Choosing operators to bound an ionization energy: 4 electrons in 4 orbitals of [H₃C···H···CH₂CH₃]⁺ with H1 1.31 Å from C2 and 1.32 Å from C6

The reacting complex [H₃C···H···CH₂CH₃]⁺, with H1 1.31 Å from C2 and 1.32 Å from C6, in a straight line. Bond lengths in Å: C2–H4 1.08. We keep 4 electrons in 4 localized RHF/6-31G orbitals, and freeze the other 22. Filled in the mean field: 1 = σ(C2–H4), 2 = σ(C2–H1–C6). Empty: 3 = σ*(H1–C2), 4 = σ*(C2–H4).

Let a_p and b_p remove an up and a down electron from orbital p, and E_pq = a_p†a_q + b_p†b_q. Then H = Σ h_pq E_pq + ½ Σ (pq|rs) (E_pq E_rs − δ_qr E_ps) is defined by these rounded integrals, with h_pq = h_qp and (pq|rs) = (qp|rs) = (rs|pq). Any others are set to zero. That can drop small repulsion integrals, apart from their mean field, which we add to h. With that and the rounding, this H is only a model of the active space. Energies are in millihartree.
h11 = −2280, h22 = −2117, h33 = −1625, h44 = −1358, h12 = −99, h13 = 60, h14 = −121, h23 = 89, h24 = −34, h34 = 54
(11|11) = 697, (11|22) = 334, (11|33) = 469, (11|44) = 638, (22|22) = 577, (22|33) = 518, (22|44) = 320, (33|33) = 621, (33|44) = 449, (44|44) = 639
(12|12) = 12, (13|13) = 32, (14|14) = 157, (23|23) = 127, (24|24) = 9, (34|34) = 25
(11|12) = 9, (11|13) = −8, (11|14) = 5, (11|23) = −92, (11|24) = 24, (11|34) = −5, (22|12) = 19, (22|13) = −29, (22|14) = 62, (22|23) = 77, (22|24) = −3, (22|34) = −17, (33|12) = 19, (33|13) = −19, (33|14) = 113, (33|23) = −40, (33|34) = −2, (44|12) = 3, (44|13) = −3, (44|14) = −31, (44|23) = −87, (44|24) = 21
(12|13) = −17, (12|14) = 12, (12|23) = −5, (12|24) = 7, (12|34) = −13, (13|14) = −8, (13|24) = −12, (13|34) = 25, (14|23) = −34, (14|24) = −6, (14|34) = 2, (23|24) = −7, (23|34) = −7, (24|34) = −13

Let E₁ be the lowest energy of this finite-basis H for 4 electrons with total spin 0 (sector 1), and E₂ that for 3 electrons with total spin 1/2 (sector 2), in the same orbitals. To bound E₂ − E₁ we need both energies from both sides. ⟨H⟩ is linear in the moments γ_pq = ⟨E_pq⟩ and Γ(pq|rs) = ⟨E_pq E_rs⟩ − δ_qr γ_ps, the spin-free one- and two-electron reduced density matrices (RDMs). As H is real, we can take the state to be real, with γ_pq = γ_qp and Γ(pq|rs) = Γ(rs|pq) = Γ(qp|sr). Minimizing ⟨H⟩ over all values of the moments that meet a chosen set of necessary conditions is a semidefinite program, and gives a lower bound (the variational 2-RDM method, or bootstrap).

Our operators are the excitations E_pq, the triplet excitations M_pq = √6 b_p†a_q, the singlet pairs S_pq = b_q a_p + b_p a_q, the triplet pairs T_pq = √6 a_q a_p, the hole pairs S† and T†, and c_p = √2 a_p and c†. The square roots only clear fractions. Averaging a state over all directions of its spin leaves γ and Γ unchanged, so we always do so, for trial states too. Then γ and Γ determine the averages of our operators' products. Normal ordering gives
⟨E_pq†E_rs⟩ = δ_pr γ_qs + Γ(qp|rs)
⟨M_pq†M_rs⟩ = 3δ_pr γ_qs − Γ(qp|rs) − 2Γ(qs|rp)
⟨S_pq†S_rs⟩ = Γ(pr|qs) + Γ(ps|qr)
For holes, add 2δ_pq w_rs + 2δ_rs w_pq − δ_ps w_rq − δ_rq w_ps to each Γ(pq|rs), where w = δ − γ.

The N-representability conditions that we impose are:
- Sum rules, two for the number of electrons and one for the total spin: in sector 1, Σ γ_pp = 4, Σ_r Γ(pq|rr) = 3γ_pq and Σ_r Γ(pr|rq) = 0, and in sector 2, Σ γ_pp = 3, Σ_r Γ(pq|rr) = 2γ_pq and Σ Γ(pq|qp) = 0.
- Box bounds: 0 ≤ γ_pp ≤ 2, 0 ≤ Γ(pp|qq) ≤ 4, and any other γ is within ±1 and Γ within ±2.
- ⟨A†A⟩ ≥ 0 for each single operator A above.
- The square O†O has ⟨O†O⟩ ≥ 0 for every real combination O of the operators in a chosen basis, so that their moment matrix ⟨A†B⟩ is positive semidefinite. It has a block for each type of operator, and the constant 1 counts as type E. Complete blocks give the P (S, T), Q (S†, T†) and G (E, M) conditions.

This H is small enough to diagonalize, so we do that first. To make a trial state for each sector, we take the main kets of its exact lowest state, and optimize and round their amplitudes. Each trial state, which we don't normalize, gives an upper bound. In its kets, pq creates the singlet pair a_p†b_q† + a_q†b_p†, pp creates a_p†b_p†, and a lone p creates a_p†.
ψ₁ = 200|11 22⟩ − 18|22 44⟩ − 17|11 33⟩ + 4|14 23⟩ − 3|22 33⟩ − 2|11 23⟩ + 2|13 24⟩ + 2|33 44⟩ + |11 34⟩ − |12 44⟩
Its energy is U₁ ≈ −6235.092, and its correlation energy, counted from its first ket, is 27. The orbitals hold 1.98, 1.98, 0.02 and 0.02 electrons.

ψ₂ = 100|11 2⟩ − 75|22 1⟩ + 10|11 3⟩ − 8|44 2⟩ + 7|23 1⟩ + 7|33 1⟩ + 6|14 2⟩ − 3|13 2⟩ + 2|12 4⟩ + 2|14 3⟩ − 2|22 3⟩ + 2|22 4⟩ − 2|33 2⟩ + 2|34 2⟩ + |13 4⟩
Its energy is U₂ ≈ −5408.763, and its correlation energy, counted from the determinant of its most occupied natural orbitals, is 27. The orbitals hold 1.62, 1.34, 0.02 and 0.01 electrons, each rounded separately. We also solve each sector with complete blocks beforehand, and use those bounds and the exact energies to decide when to stop.

Each sector's gap is its U minus its lower bound, a gain is a rise of that bound, and the window on E₂ − E₁ is the sum of the two gaps. We use one basis for both sectors. We start from an empty basis, and add 14 operators by a quick search in sector 1 that, after each solve, takes the candidate with the highest estimated gain per operator. That gives this basis:
Block M: all but M31, M32, M43 and M44
Block S†: S22†, S33†
The bounds are then −6395.1 and −6427.

At each step we look for single operators or groups of up to three that would rule out either sector's minimizer, and shortlist them by cheap estimates that use the trial states. We try each candidate by solving both sectors again, and keep the one that narrows the window most per operator. Those that we show or work through are picked afterwards: the winner, the best for each sector alone, and a sample that favours the better ones. We give each with the lowest eigenvalue that its block would have at each sector's minimizer. It can gain only where that is negative. Choices are made before rounding, and ties or very near ties are broken arbitrarily. Gains, losses and computed bounds follow from the rounded gaps, so a very small gain or loss shows as zero. Moments, matrix entries, weights and other diagnostics are each rounded from unrounded values, so they can disagree in the last digits, or show as zero when small. Numbers are computed in floating point unless they are called proved. Proved bounds are rounded outwards, and their differences come from the printed numbers. By the minimizer we mean the optimal moments, taken near their analytic centre if they aren't unique.

The dual solution is a certificate: it writes ⟨H⟩ as the bound plus nonnegative terms, such as weighted squares. A term's slack is its value in ψ, so the slacks add up to the gap and show where the bound, or ψ, falls short. In a tight certificate, an operator's square can therefore have a large weight only if the operator nearly annihilates ψ. A certificate's split into squares isn't unique, so squares that we quote in different places can come from different splits.

Step 1. The gaps are 160.0 and 1018. We try 20 candidates, and show 9.
The minimizer in sector 2 has Γ(23|23) = −0.51 (−0.07 in ψ₂; coefficient 127 in ⟨H⟩, counting every term with this moment) and Γ(22|22) = 0.48 (0.70 in ψ₂). For A = S22†, B = S12† and C = S33†,
⟨A†A⟩ = 4 − 4γ22 + 2Γ(22|22) = 0.29
⟨A†B⟩ = −2γ12 + 2Γ(12|22) = −0.19, ⟨B†B⟩ = 2 − γ11 − γ22 + Γ(11|22) + Γ(12|21) = 0.33
⟨A†C⟩ = 2Γ(23|23) = −1.02, ⟨B†C⟩ = 2Γ(13|23) = 0, ⟨C†C⟩ = 4 − 4γ33 + 2Γ(33|33) = 3.61
So O = A + 0.5B + 0.3C has ⟨O†O⟩ = −0.10, against 0.29 in ψ₂.
add | eigenvalue in sector 1 | in sector 2 | gain in sector 1 | in sector 2
E13, E31 | −1.2 | −1.4 | 53.6 | 53
E14, E44 | 0.050 | −1.9 | 0.0 | 400
E34, E43 | −2.0 | −2.0 | 49.7 | 50
M31 | −5.5 | −7.0 | 74.2 | 269
M43 | −6.8 | −8.2 | 63.0 | 537
M44 | 0 | −13 | 0.0 | 725
S33, S44 | −3.9 | −3.9 | 48.6 | 49
S12† | −0.000003 | −0.084 | 0.0 | 0
S44† | −0.74 | −0.93 | 18.2 | 36
We keep M44, which flips the spin in σ*(C2–H4). The new certificate in sector 2 has M44 in the square of M14 + 0.66 M44 − 0.34 M23 − 0.26 M41 + …, with weight 90.

Step 2. The gaps are 160.0 and 292.8. We try 16 candidates, and show 6.
The minimizer in sector 2 has Γ(13|13) = −2 (−0.02 in ψ₂; coefficient 32 in ⟨H⟩), γ11 = 1.27, γ33 = 0.11, Γ(11|33) = 0 and Γ(13|31) = 0. For O = M13 − 0.8 M31,
⟨O†O⟩ = [3γ33 − 2Γ(11|33) − Γ(13|31)] + 0.64[3γ11 − 2Γ(11|33) − Γ(13|31)] + 4.8Γ(13|13) = 0.33 + 2.44 − 9.60 = −6.83, against 3.0 in ψ₂.
add | eigenvalue 1 | eigenvalue 2 | gain 1 | gain 2
M31 | −5.5 | −4.9 | 74.2 | 98.1
M43 | −6.8 | −6.1 | 63.0 | 98.2
S12† | −0.000003 | −0.021 | 0.0 | 0.0
S13† | −0.85 | −0.29 | 1.8 | 9.6
S14† | −0.023 | −0.042 | 1.1 | 0.8
S23† | −0.91 | −0.22 | 5.2 | 1.4
We keep M31, which moves an electron from σ(C2–H4) to σ*(H1–C2) and flips its spin. The new certificate in sector 2 has M31 in the square of M34 − 0.75 M14 + 0.73 M21 + 0.59 M13 − 0.35 M31 + …, with weight 26, and its cross terms with M31 supply all of the coefficient 32 of Γ(13|13) in ⟨H⟩.

Step 3. The gaps are 85.8 and 194.7. We try 16 candidates, and show 9.
The minimizer in sector 2 has Γ(34|34) = −2 (0.00 in ψ₂; coefficient 25 in ⟨H⟩), γ33 = 0.10, γ44 = 0.20, Γ(33|44) = 0.13 and Γ(34|43) = −0.10. For O = M34 − M43,
⟨O†O⟩ = [3γ44 − 2Γ(33|44) − Γ(34|43)] + [3γ33 − 2Γ(33|44) − Γ(34|43)] + 6Γ(34|34) = 0.44 + 0.14 − 12.00 = −11.42, against 0.1 in ψ₂.
add | eigenvalue 1 | eigenvalue 2 | gain 1 | gain 2
M32 | −0.27 | −0.81 | 5.8 | 20.8
M43 | −6.0 | −5.8 | 55.3 | 75.6
S33, S44 | −3.9 | −3.9 | 49.0 | 48.4
S11† | −0.018 | −0.20 | 1.3 | 2.5
S12† | −0.0035 | −0.069 | 0.1 | 2.5
S13† | −0.0051 | −0.12 | 0.1 | 6.7
S23† | −0.012 | −0.12 | 0.2 | 4.4
S24† | −0.0040 | −0.22 | 0.7 | 10.8
S44† | −0.61 | −1.3 | 18.9 | 39.4
We keep M43, which moves an electron from σ*(H1–C2) to σ*(C2–H4) and flips its spin. Since M43 takes an electron from the nearly empty σ*(H1–C2), it nearly annihilates ψ₂, and its square averages to only 0.069 there. The new certificate in sector 2 has M43 in the square of M43 + 0.58 M44 − 0.3 M13 − 0.27 M23 + …, with weight 34.

Step 4. The gaps are 30.5 and 119.1. We try 17 candidates, and show 9.
Sector 2. Terms with most slack, taking at most one from each block: the square of M13 + 0.88 M23 + 0.58 M12 − 0.36 M22 + … with weight 43 has 44; the square of S22† + 0.29 S33† with weight 111 has 32.
The minimizer in sector 2 has Γ(23|23) = −0.52 (−0.07 in ψ₂; coefficient 127 in ⟨H⟩). For A = M23, B = M12 and C = M32,
⟨A†A⟩ = 3γ33 − 2Γ(22|33) − Γ(23|32) = 0.42
⟨A†B⟩ = −3Γ(12|32) = −0.35, ⟨B†B⟩ = 3γ22 − 2Γ(11|22) − Γ(12|21) = 0.65
⟨A†C⟩ = −3Γ(23|23) = 1.55, ⟨B†C⟩ = −Γ(12|23) − 2Γ(13|22) = 0.10, ⟨C†C⟩ = 3γ22 − 2Γ(22|33) − Γ(23|32) = 3.73
So O = A + 0.4B − 0.4C has ⟨O†O⟩ = −0.43, against 0.53 in ψ₂.
add | eigenvalue 1 | eigenvalue 2 | gain 1 | gain 2
E14, E23, E41 | −0.25 | −0.24 | 9.6 | 10.4
E23, E41 | −0.19 | −0.024 | 6.2 | 0.1
M32 | −0.20 | −0.51 | 4.6 | 13.4
S22, S23, S33 | −0.014 | −0.75 | 0.3 | 52.0
S12† | −0.00032 | −0.075 | 0.0 | 2.6
S14† | −0.0031 | −0.072 | 0.1 | 4.6
S23† | −0.010 | −0.23 | 0.1 | 15.7
S24† | −0.0030 | −0.0018 | 0.2 | 0.1
S34† | −0.021 | −0.00059 | 0.8 | 0.0
We keep M32, which moves an electron from σ(C2–H1–C6) to σ*(H1–C2) and flips its spin.

Step 5. The gaps are 25.87 and 105.7. We try 16 candidates, and show 8.
Sector 2. Slack in each block or other part of the certificate, leaving out any that rounds to zero: box bounds 1, single operators 6, M 88, S† 11.
The minimizer in sector 1 has Γ(22|22) = 1.959 (1.983 in ψ₁) and Γ(23|23) = −0.26 (−0.17 in ψ₁; coefficient 127 in ⟨H⟩). For A = S22†, B = S33† and C = S34†,
⟨A†A⟩ = 4 − 4γ22 + 2Γ(22|22) = 0.0671
⟨A†B⟩ = 2Γ(23|23) = −0.513, ⟨B†B⟩ = 4 − 4γ33 + 2Γ(33|33) = 3.92
⟨A†C⟩ = 2Γ(23|24) = 0.086, ⟨B†C⟩ = −2γ34 + 2Γ(33|34) = 0.00, ⟨C†C⟩ = 2 − γ33 − γ44 + Γ(33|44) + Γ(34|43) = 1.96
So O = A + 0.13B − 0.04C has ⟨O†O⟩ = −0.0038, against 0.010 in ψ₁.
add | eigenvalue 1 | eigenvalue 2 | gain 1 | gain 2
E14, E23, E41 | −0.13 | −0.18 | 8.62 | 7.1
E14, E32 | −0.086 | −0.032 | 4.75 | 0.4
S14, S23 | −0.021 | −0.17 | 1.96 | 19.8
S22, S23 | −0.0012 | −0.39 | 0.15 | 37.1
S11† | −0.0093 | −0.26 | 1.12 | 8.1
S23† | −0.0043 | −0.27 | 0.50 | 18.3
S34† | −0.0038 | −0.0030 | 0.26 | 0.2
T14†, T23† | −0.061 | 1.3 | 1.63 | 0.0
We keep S23†, which puts a singlet pair into σ(C2–H1–C6) and σ*(H1–C2). To see why S22† and S23† go together, note that S22†|11 3⟩ = −2 S23†|11 2⟩. These kets have amplitudes 10 and 100 in ψ₂, so they cancel in S22† + 0.2 S23†. Its square averages to 0.0082 in ψ₂, against 0.039 for S22† alone. The new certificate in sector 2 has S23† in the square of S22† + 0.42 S23† + 0.13 S33†, with weight 101.

Step 6. The gaps are 25.37 and 87.4. We try 15 candidates, and show 9.
The minimizer in sector 2 has Γ(22|23) = −0.38 (−0.08 in ψ₂; coefficient 154 in ⟨H⟩), Γ(22|22) = 0.60, Γ(22|33) = 0 and Γ(23|32) = 0. For O = S23 + 0.5 S22,
⟨O†O⟩ = [Γ(22|33) + Γ(23|32)] + 0.5Γ(22|22) + 2Γ(22|23) = 0.00 + 0.30 − 0.76 = −0.46, against 0.21 in ψ₂.
add | eigenvalue 1 | eigenvalue 2 | gain 1 | gain 2
E14, E23, E32 | −0.12 | −0.20 | 9.20 | 7.5
E22, E23, E32 | 0.0011 | −0.19 | 0.00 | 15.6
S14, S23 | −0.021 | −0.14 | 1.88 | 16.5
S22, S23 | −0.000074 | −0.36 | 0.01 | 32.8
S11† | −0.0090 | −0.26 | 0.89 | 5.8
S13† | −0.0063 | −0.016 | 0.40 | 0.6
S34† | −0.0012 | −0.000020 | 0.05 | 0.0
S44† | −0.0083 | −0.013 | 0.56 | 1.1
T14†, T23† | −0.065 | 1.1 | 1.95 | 0.0
We keep S22 and S23. Note that S23|23 1⟩ = S22|22 1⟩ and S23|13 2⟩ = −0.5 S22|22 1⟩. In ψ₂, |23 1⟩, |13 2⟩ and |22 1⟩ have amplitudes 7, −3 and −75, so they cancel in S23 + 0.11 S22. Its square averages to 0.00057 in ψ₂, against 0.019 for S23 alone. The new certificate in sector 2 has S22 in the square of S23 + 0.19 S22, with weight 219.

Step 7. The gaps are 25.36 and 54.6. We try 21 candidates, and show 6.
The minimizer in sector 2 has Γ(13|42) = 0.07 (0.00 in ψ₂; coefficient −24 in ⟨H⟩), Γ(12|43) = 0.05 (0.00 in ψ₂; coefficient −26 in ⟨H⟩), Γ(11|44) = 0.02, Γ(14|41) = −0.02, Γ(22|33) = 0.02 and Γ(23|32) = 0.02. For O = S14 − 0.8 S23,
⟨O†O⟩ = [Γ(11|44) + Γ(14|41)] + 0.64[Γ(22|33) + Γ(23|32)] − 1.6[Γ(12|43) + Γ(13|42)] = 0.000 + 0.026 − 0.192 = −0.166, against 0.016 in ψ₂.
add | eigenvalue 1 | eigenvalue 2 | gain 1 | gain 2
E14, E23, E32 | −0.12 | −0.22 | 9.19 | 9.3
S11, S12, S33 | −0.010 | −0.33 | 0.99 | 15.9
S11, S33, S44 | −0.056 | −0.33 | 2.21 | 20.5
S14 | −0.023 | −0.10 | 2.05 | 10.4
S33 | −0.0013 | −0.20 | 0.08 | 9.4
S11† | −0.0090 | −0.19 | 0.88 | 4.0
We keep S14, which takes a singlet pair from σ(C2–H4) and σ*(C2–H4). Since S14 takes an electron from the nearly empty σ*(C2–H4), it nearly annihilates ψ₂, and its square averages to only 0.0068 there. The new certificate in sector 2 has S14 in the square of S14 − 0.3 S23 + …, with weight 266.

Step 8. The gaps are 23.31 and 44.2. We try 21 candidates, and show 8.
Sector 2. The off-diagonal moments that lower the minimizer's energy most, relative to ψ₂, are Γ(14|23) = 0.38 (0.03 in ψ₂; coefficient −68 in ⟨H⟩), Γ(23|23) = −0.23 (−0.07 in ψ₂; coefficient 127 in ⟨H⟩), γ14 = 0.12 (0.05 in ψ₂; coefficient −242 in ⟨H⟩) and Γ(14|14) = −0.20 (−0.10 in ψ₂; coefficient 157 in ⟨H⟩).
The minimizer in sector 2 has Γ(14|23) = 0.38 (0.03 in ψ₂; coefficient −68 in ⟨H⟩), γ11 = 1.56, γ22 = 1.33, γ44 = 0.040, Γ(14|14) = −0.20, Γ(14|32) = 0.05, Γ(14|41) = −0.003 and Γ(23|32) = 0.02. For O = E14 − 0.3 E32 + 0.1 E41,
⟨O†O⟩ = [γ44 + Γ(14|41)] + 0.09[γ22 + Γ(23|32)] + 0.01[γ11 + Γ(14|41)] − 0.6Γ(14|23) + 0.2Γ(14|14) − 0.06Γ(14|32) = 0.037 + 0.122 + 0.016 − 0.228 − 0.040 − 0.003 = −0.096, against 0.12 in ψ₂.
add | eigenvalue 1 | eigenvalue 2 | gain 1 | gain 2
E14, E32, E41 | −0.12 | −0.092 | 13.31 | 3.6
E23, E32, E41 | −0.12 | −0.038 | 11.07 | 0.4
S24 | −0.0031 | −0.042 | 0.22 | 1.3
S33 | −0.0020 | −0.17 | 0.05 | 8.1
S44 | −0.00091 | −0.012 | 0.14 | 0.3
S12† | −0.000024 | −0.0051 | 0.01 | 0.2
S13† | −0.0021 | −0.014 | 0.16 | 0.6
S44† | −0.0012 | −0.00018 | 0.09 | 0.0
We keep S33, which takes a singlet pair from σ*(H1–C2).

Step 9. The gaps are 23.26 and 36.1. We try 19 candidates, and show 6.
Sector 2. Slack by part: single operators 2.8, M 27.6, S 3.9, S† 1.8.
Sector 2. Terms with most slack: the square of M13 − 0.63 M24 − 0.44 M43 + 0.42 M14 + … with weight 46 has 10; the square of S14 + 0.69 S23 + 0.58 S33 + 0.24 S22 with weight 104 has 2.3.
The minimizer in sector 2 has Γ(11|14) = 0.18 (0.06 in ψ₂; coefficient 10 in ⟨H⟩), Γ(11|11) = 1.04, Γ(11|44) = 0.019 and Γ(14|41) = −0.019. For O = S14 − 0.2 S11,
⟨O†O⟩ = [Γ(11|44) + Γ(14|41)] + 0.08Γ(11|11) − 0.8Γ(11|14) = 0.000 + 0.083 − 0.144 = −0.061, against 0.056 in ψ₂.
add | eigenvalue 1 | eigenvalue 2 | gain 1 | gain 2
E14, E32 | −0.094 | −0.088 | 7.51 | 3.3
S11 | −0.0020 | −0.078 | 0.18 | 7.5
S12 | −0.00021 | −0.056 | 0.02 | 2.6
S34 | −0.0012 | −0.025 | 0.09 | 0.9
S12† | −0.000012 | −0.0014 | 0.01 | 0.1
S14† | −0.00015 | −0.00065 | 0.02 | 0.1
We keep S11, which takes a singlet pair from σ(C2–H4). Note that S14|14 2⟩ = S11|11 2⟩ and S14|12 4⟩ = −0.5 S11|11 2⟩. In ψ₂, |14 2⟩, |12 4⟩ and |11 2⟩ have amplitudes 6, 2 and 100, so they cancel in S14 − 0.05 S11. Its square averages to 0.00025 in ψ₂, against 0.0068 for S14 alone. The new certificate in sector 2 has S11 in the square of S14 + 0.24 S23 − 0.18 S33 − 0.09 S11 + …, with weight 207, and its cross terms with S11 supply 13 of the coefficient 32 of Γ(13|13) in ⟨H⟩.

Step 10. The gaps are 23.08 and 28.63. We try 17 candidates, and show 6.
Sector 1. Slack by part: single operators 0.2, M 20.9, S 1.5, S† 0.5.
Sector 1. Terms with most slack: the square of M24 − 0.23 M13 + 0.12 M31 + 0.08 M14 + … with weight 146 has 9.
The minimizer in sector 1 has Γ(22|23) = −0.06 (−0.02 in ψ₁; coefficient 154 in ⟨H⟩) and γ33 = 0.033 (0.016 in ψ₁). For A = S23†, B = S22† and C = S44†,
⟨A†A⟩ = 2 − γ22 − γ33 + Γ(22|33) + Γ(23|32) = 0.003658
⟨A†B⟩ = −2γ23 + 2Γ(22|23) = −0.014973, ⟨B†B⟩ = 4 − 4γ22 + 2Γ(22|22) = 0.06144
⟨A†C⟩ = 2Γ(24|34) = −0.0010, ⟨B†C⟩ = 2Γ(24|24) = 0.056, ⟨C†C⟩ = 4 − 4γ44 + 2Γ(44|44) = 3.94
So O = A + 0.25B − 0.003C has ⟨O†O⟩ = −0.000031, against 0.0024 in ψ₁.
add | eigenvalue 1 | eigenvalue 2 | gain 1 | gain 2
E14, E23, E41 | −0.13 | −0.13 | 9.10 | 4.04
E14, E32 | −0.10 | −0.091 | 8.33 | 3.89
S13 | −0.0033 | −0.043 | 0.21 | 2.05
S44 | −0.00039 | −0.049 | 0.05 | 3.30
S24† | −0.0018 | −0.0021 | 0.18 | 0.15
S44† | −0.00018 | −0.000012 | 0.03 | 0.00
We keep E14 and E32.

Step 11. The gaps are 14.75 and 24.74. We try 26 candidates, and show 9.
The minimizer in sector 1 has Γ(14|23) = 0.25 (0.06 in ψ₁; coefficient −68 in ⟨H⟩), Γ(14|14) = −0.24 (−0.18 in ψ₁; coefficient 157 in ⟨H⟩), γ11 = 1.97, γ22 = 1.97, γ44 = 0.031, Γ(14|32) = 0.01, Γ(14|41) = 0.000 and Γ(23|32) = 0.00. For O = E14 − 0.1 E32 + 0.1 E41,
⟨O†O⟩ = [γ44 + Γ(14|41)] + 0.01[γ22 + Γ(23|32)] + 0.01[γ11 + Γ(14|41)] − 0.2Γ(14|23) + 0.2Γ(14|14) − 0.02Γ(14|32) = 0.031 + 0.020 + 0.020 − 0.050 − 0.048 + 0.000 = −0.027, against 0.010 in ψ₁.
add | eigenvalue 1 | eigenvalue 2 | gain 1 | gain 2
E13, E23, E41 | −0.093 | −0.14 | 7.63 | 5.71
E22, E23, E41 | −0.093 | −0.14 | 7.55 | 6.73
E23, E33, E41 | −0.093 | −0.15 | 7.85 | 8.32
E41 | −0.029 | −0.020 | 6.80 | 2.19
S13 | −0.0014 | −0.076 | 0.14 | 1.84
S24 | −0.0016 | −0.031 | 0.21 | 0.64
S44 | −0.013 | −0.067 | 0.53 | 4.22
S34† | −0.0091 | −0.0079 | 0.47 | 0.42
S44† | −0.0018 | −0.0019 | 0.12 | 0.10
We keep E41, which moves an electron from σ(C2–H4) to σ*(C2–H4). Note that E14|22 44⟩ = E41|11 22⟩. These kets have amplitudes −18 and 200 in ψ₁, so they cancel in E14 + 0.09 E41. Its square averages to 0.0018 in ψ₁, against 0.018 for E14 alone. The new certificate in sector 1 has E41 in the square of E14 + 0.1 E41 − 0.06 E32, with weight 402, and its cross terms with E41 supply 79 of the coefficient 157 of Γ(14|14) in ⟨H⟩.

Step 12. The gaps are 7.95 and 22.55. We try 27 candidates, and show 5.
Sector 1. Slack by part: single operators 0.4, E 0.8, M 5.6, S 1.0, S† 0.2.
The minimizer in sector 1 has Γ(22|22) = 1.969 (1.983 in ψ₁) and Γ(23|24) = 0.07 (0.01 in ψ₁; coefficient −14 in ⟨H⟩). For A = S22†, B = S12†, C = S33† and D = S34†,
⟨A†A⟩ = 4 − 4γ22 + 2Γ(22|22) = 0.041
⟨A†B⟩ = −2γ12 + 2Γ(12|22) = −0.009, ⟨B†B⟩ = 2 − γ11 − γ22 + Γ(11|22) + Γ(12|21) = 0.020
⟨A†C⟩ = 2Γ(23|23) = −0.403, ⟨B†C⟩ = 2Γ(13|23) = 0.07, ⟨C†C⟩ = 4 − 4γ33 + 2Γ(33|33) = 3.94
⟨A†D⟩ = 2Γ(23|24) = 0.134, ⟨B†D⟩ = Γ(13|24) + Γ(14|23) = 0.13, ⟨C†D⟩ = −2γ34 + 2Γ(33|34) = 0.01, ⟨D†D⟩ = 2 − γ33 − γ44 + Γ(33|44) + Γ(34|43) = 1.97
So O = A + 0.4B + 0.1C − 0.1D has ⟨O†O⟩ = −0.016, against 0.013 in ψ₁.
add | eigenvalue 1 | eigenvalue 2 | gain 1 | gain 2
S44 | −0.023 | −0.059 | 0.70 | 3.59
S12†, S34† | −0.015 | −0.031 | 0.58 | 1.28
S24† | −0.0065 | −0.0018 | 0.35 | 0.09
S44† | −0.0045 | −0.0029 | 0.29 | 0.16
T13, T14, T24 | −0.014 | −0.089 | 0.34 | 1.15
We keep S44, which takes a singlet pair from σ*(C2–H4). Note that S44|44 2⟩ = S11|11 2⟩. These kets have amplitudes −8 and 100 in ψ₂, so they cancel in S44 + 0.08 S11. Its square averages to 0.00016 in ψ₂, against 0.016 for S44 alone. The new certificate in sector 2 has S44 in the square of S44 − 0.8 S14 + 0.17 S11 − 0.08 S23 + …, with weight 100, and its cross terms with S44 supply 68 of the coefficient 157 of Γ(14|14) in ⟨H⟩.

Step 13. The gaps are 7.25 and 18.96. We try 25 candidates, and show 7.
The minimizer in sector 2 has Γ(13|23) = 0.021 (−0.05 in ψ₂; coefficient 0 in ⟨H⟩), Γ(23|23) = −0.133 (−0.07 in ψ₂; coefficient 127 in ⟨H⟩), Γ(11|22) = 1.94, Γ(12|21) = −0.92, Γ(12|22) = 0.45, Γ(22|22) = 0.73 and Γ(33|33) = 0.030. For O = S33 − 0.4 S12 + 0.4 S22,
⟨O†O⟩ = 2Γ(33|33) + 0.16[Γ(11|22) + Γ(12|21)] + 0.32Γ(22|22) − 1.6Γ(13|23) + 1.6Γ(23|23) − 0.64Γ(12|22) = 0.060 + 0.163 + 0.234 − 0.034 − 0.213 − 0.288 = −0.078, against 0.074 in ψ₂.
add | eigenvalue 1 | eigenvalue 2 | gain 1 | gain 2
E11 | −0.0031 | −0.0094 | 0.31 | 1.30
E13, E23, E33 | −0.034 | −0.11 | 1.62 | 4.73
E22, E23, E33 | −0.034 | −0.11 | 1.67 | 5.32
E23 | −0.033 | −0.067 | 1.39 | 3.03
E33 | −0.0024 | −0.034 | 0.27 | 2.34
S12 | −0.0044 | −0.22 | 0.18 | 4.79
S24† | −0.0037 | −0.013 | 0.24 | 0.66
We keep S12, which takes a singlet pair from σ(C2–H4) and σ(C2–H1–C6).

Step 14. The gaps are 7.07 and 14.17. We try 26 candidates, and show 6.
The minimizer in sector 2 has Γ(14|32) = 0.049 (0.01 in ψ₂; coefficient −68 in ⟨H⟩), Γ(14|23) = 0.17 (0.03 in ψ₂; coefficient −68 in ⟨H⟩), γ22 = 1.35, γ33 = 0.04, γ44 = 0.020, Γ(14|41) = 0.009, Γ(23|23) = −0.11 and Γ(23|32) = 0.02. For O = E14 − 0.7 E23 − 0.2 E32,
⟨O†O⟩ = [γ44 + Γ(14|41)] + 0.49[γ33 + Γ(23|32)] + 0.04[γ22 + Γ(23|32)] − 1.4Γ(14|32) − 0.4Γ(14|23) + 0.28Γ(23|23) = 0.029 + 0.029 + 0.055 − 0.069 − 0.068 − 0.031 = −0.055, against 0.047 in ψ₂.
add | eigenvalue 1 | eigenvalue 2 | gain 1 | gain 2
1 | −0.0027 | −0.0051 | 0.27 | 0.67
E13 | −0.0017 | −0.013 | 0.04 | 0.15
E22 | −0.0023 | −0.0046 | 0.23 | 0.58
E23 | −0.034 | −0.060 | 1.30 | 2.53
S13, S24 | −0.011 | −0.044 | 0.45 | 3.06
S12† | −0.0033 | −0.0012 | 0.10 | 0.02
We keep E23, which moves an electron from σ*(H1–C2) to σ(C2–H1–C6). The new certificate in sector 2 has E23 in the square of E14 − 0.25 E23 − 0.12 E32 + 0.09 E41, with weight 139.

Step 15. The gaps are 5.77 and 11.64. We try 26 candidates, and show 7.
Sector 1. Terms with most slack: the square of M13 − 0.72 M43 − 0.54 M34 + 0.36 M23 + … with weight 39 has 1.6; the square of S23 + 0.13 S33 − 0.09 S14 + 0.03 S22 + … with weight 282 has 0.7.
Sector 2. Slack by part: single operators 1.2, E 2.5, M 5.6, S 1.6, S† 0.7.
Sector 2. Terms with most slack: the square of E14 − 0.25 E23 − 0.12 E32 + 0.09 E41 with weight 139 has 2.5; the square of M13 − 0.82 M14 − 0.6 M43 + 0.25 M23 + … with weight 36 has 2.0; the square of S14 + 0.88 S23 − 0.59 S44 − 0.17 S11 + … with weight 139 has 0.9.
Sector 2. Off the diagonal, the energy is lowered most by Γ(14|23) = 0.14 (0.03 in ψ₂; coefficient −68 in ⟨H⟩), Γ(14|33) = −0.029 (0.000 in ψ₂; coefficient 226 in ⟨H⟩), γ14 = 0.068 (0.048 in ψ₂; coefficient −242 in ⟨H⟩) and Γ(23|23) = −0.10 (−0.07 in ψ₂; coefficient 127 in ⟨H⟩).
The minimizer in sector 2 has Γ(14|33) = −0.029 (0.000 in ψ₂; coefficient 226 in ⟨H⟩), Γ(13|31) = −0.026 (−0.009 in ψ₂; coefficient 32 in ⟨H⟩), Γ(11|33) = 0.031, Γ(12|32) = 0.05, Γ(13|34) = 0.007, Γ(22|22) = 0.73, Γ(23|24) = 0.05, Γ(33|44) = 0.014 and Γ(34|43) = −0.007. For O = S13 + 0.9 S34 − 0.1 S22,
⟨O†O⟩ = [Γ(11|33) + Γ(13|31)] + 0.81[Γ(33|44) + Γ(34|43)] + 0.02Γ(22|22) + 1.8[Γ(13|34) + Γ(14|33)] − 0.4Γ(12|32) − 0.36Γ(23|24) = 0.005 + 0.006 + 0.015 − 0.040 − 0.020 − 0.018 = −0.052, against 0.0085 in ψ₂.
add | eigenvalue 1 | eigenvalue 2 | gain 1 | gain 2
E24 | −0.0038 | −0.0059 | 0.16 | 0.30
E42 | −0.0022 | −0.00031 | 0.14 | 0.04
S13 | −0.0020 | −0.027 | 0.13 | 1.55
S13, S34 | −0.011 | −0.047 | 0.53 | 3.33
S24 | −0.0012 | −0.014 | 0.05 | 0.78
S11† | −0.017 | −0.039 | 0.40 | 0.28
S11†, S34†, S44† | −0.038 | −0.052 | 0.74 | 0.48
We keep S13 and S34.

Step 16. The gaps are 5.24 and 8.31. We try 24 candidates, and show 8.
The minimizer in sector 2 has Γ(14|23) = 0.13 (0.03 in ψ₂; coefficient −68 in ⟨H⟩) and Γ(12|41) = 0.05 (0.01 in ψ₂; coefficient 24 in ⟨H⟩). For A = E14, B = E12 and C = E32,
⟨A†A⟩ = γ44 + Γ(14|41) = 0.023
⟨A†B⟩ = γ24 + Γ(12|41) = 0.079, ⟨B†B⟩ = γ22 + Γ(12|21) = 0.35
⟨A†C⟩ = Γ(14|23) = 0.134, ⟨B†C⟩ = Γ(12|23) = −0.04, ⟨C†C⟩ = γ22 + Γ(23|32) = 1.35
So O = A − 0.2B − 0.1C has ⟨O†O⟩ = −0.010, against 0.017 in ψ₂.
add | eigenvalue 1 | eigenvalue 2 | gain 1 | gain 2
E12 | −0.0013 | −0.016 | 0.10 | 1.21
E12, E21, E34 | −0.015 | −0.017 | 0.79 | 1.35
E21, E34 | −0.013 | −0.0031 | 0.70 | 0.22
E31 | −0.00035 | −0.000027 | 0.08 | 0.01
E33 | −0.0023 | −0.0034 | 0.30 | 0.21
E34 | −0.0020 | −0.0015 | 0.10 | 0.13
S14† | −0.0039 | −0.0028 | 0.03 | 0.20
S34† | −0.0018 | −0.0022 | 0.11 | 0.23
We keep E12, which moves an electron from σ(C2–H1–C6) to σ(C2–H4). The new certificate in sector 2 has E12 in the square of E14 − 0.21 E23 − 0.1 E12 − 0.09 E32 + …, with weight 171, and its cross terms with E12 supply −34 of the coefficient −68 of γ24 in ⟨H⟩.

With 19 operators added, the gaps are 5.14 and 7.10. We stop here to keep the program small. Complete blocks would leave 1.351 and 3.09. This is what each of the earlier choices is now worth:
operators | loss in sector 1 if removed | in sector 2
M44 | 0.00 | 26.7
M31 | 0.80 | 2.02
M43 | 1.16 | 1.76
M32 | 1.15 | 1.42
S23† | 0.64 | 5.35
S22, S23 | 3.34 | 36.0
S14 | 0.35 | 5.84
S33 | 2.77 | 8.59
S11 | 2.78 | 12.46
E14, E32 | 9.31 | 6.14
E41 | 6.03 | 1.94
S44 | 1.59 | 6.00
S12 | 0.33 | 5.79
E23 | 1.24 | 1.68
S13, S34 | 0.61 | 3.36

The sum-of-squares certificate for the conditions that we chose, rounded to rational numbers and verified in exact arithmetic, proves E₁ ≥ −6240.23. These are some of its main squares:
weight | operator | slack
347 | E14 − 0.11 E23 + 0.1 E41 + 0.07 E12 + … | 0.2
148 | S22† + 0.43 S23† + 0.09 S33† | 0.1
136 | M14 − 0.2 M22 + 0.12 M24 − 0.1 M12 + … | 0.6
122 | S33 + 0.23 S44 + 0.1 S22 − 0.09 S34 + … | 0.3

The sum-of-squares certificate for the conditions that we chose, rounded to rational numbers and verified in exact arithmetic, proves E₂ ≥ −5415.87. These are some of its main squares:
weight | operator | slack
288 | S23 + 0.14 S22 + 0.09 S13 + 0.07 S33 + … | 0.1
143 | S14 − 0.61 S44 + 0.29 S33 − 0.28 S13 + … | 0.4
77 | S33 + 0.23 S22 + 0.19 S44 − 0.16 S12 + … | 0.3
7.2 | M34 − 0.95 M11 − 0.75 M21 + 0.59 M24 + … | 0.9

With the trial states, we have proved −6240.23 ≤ E₁ ≤ −6235.09 and −5415.87 ≤ E₂ ≤ −5408.76, and so 819.22 ≤ E₂ − E₁ ≤ 831.47. In particular, sector 1 is the lower. This holds for this rounded H, and is not a bound for the real molecule. Our earlier diagonalization gave E₂ − E₁ ≈ 826.27.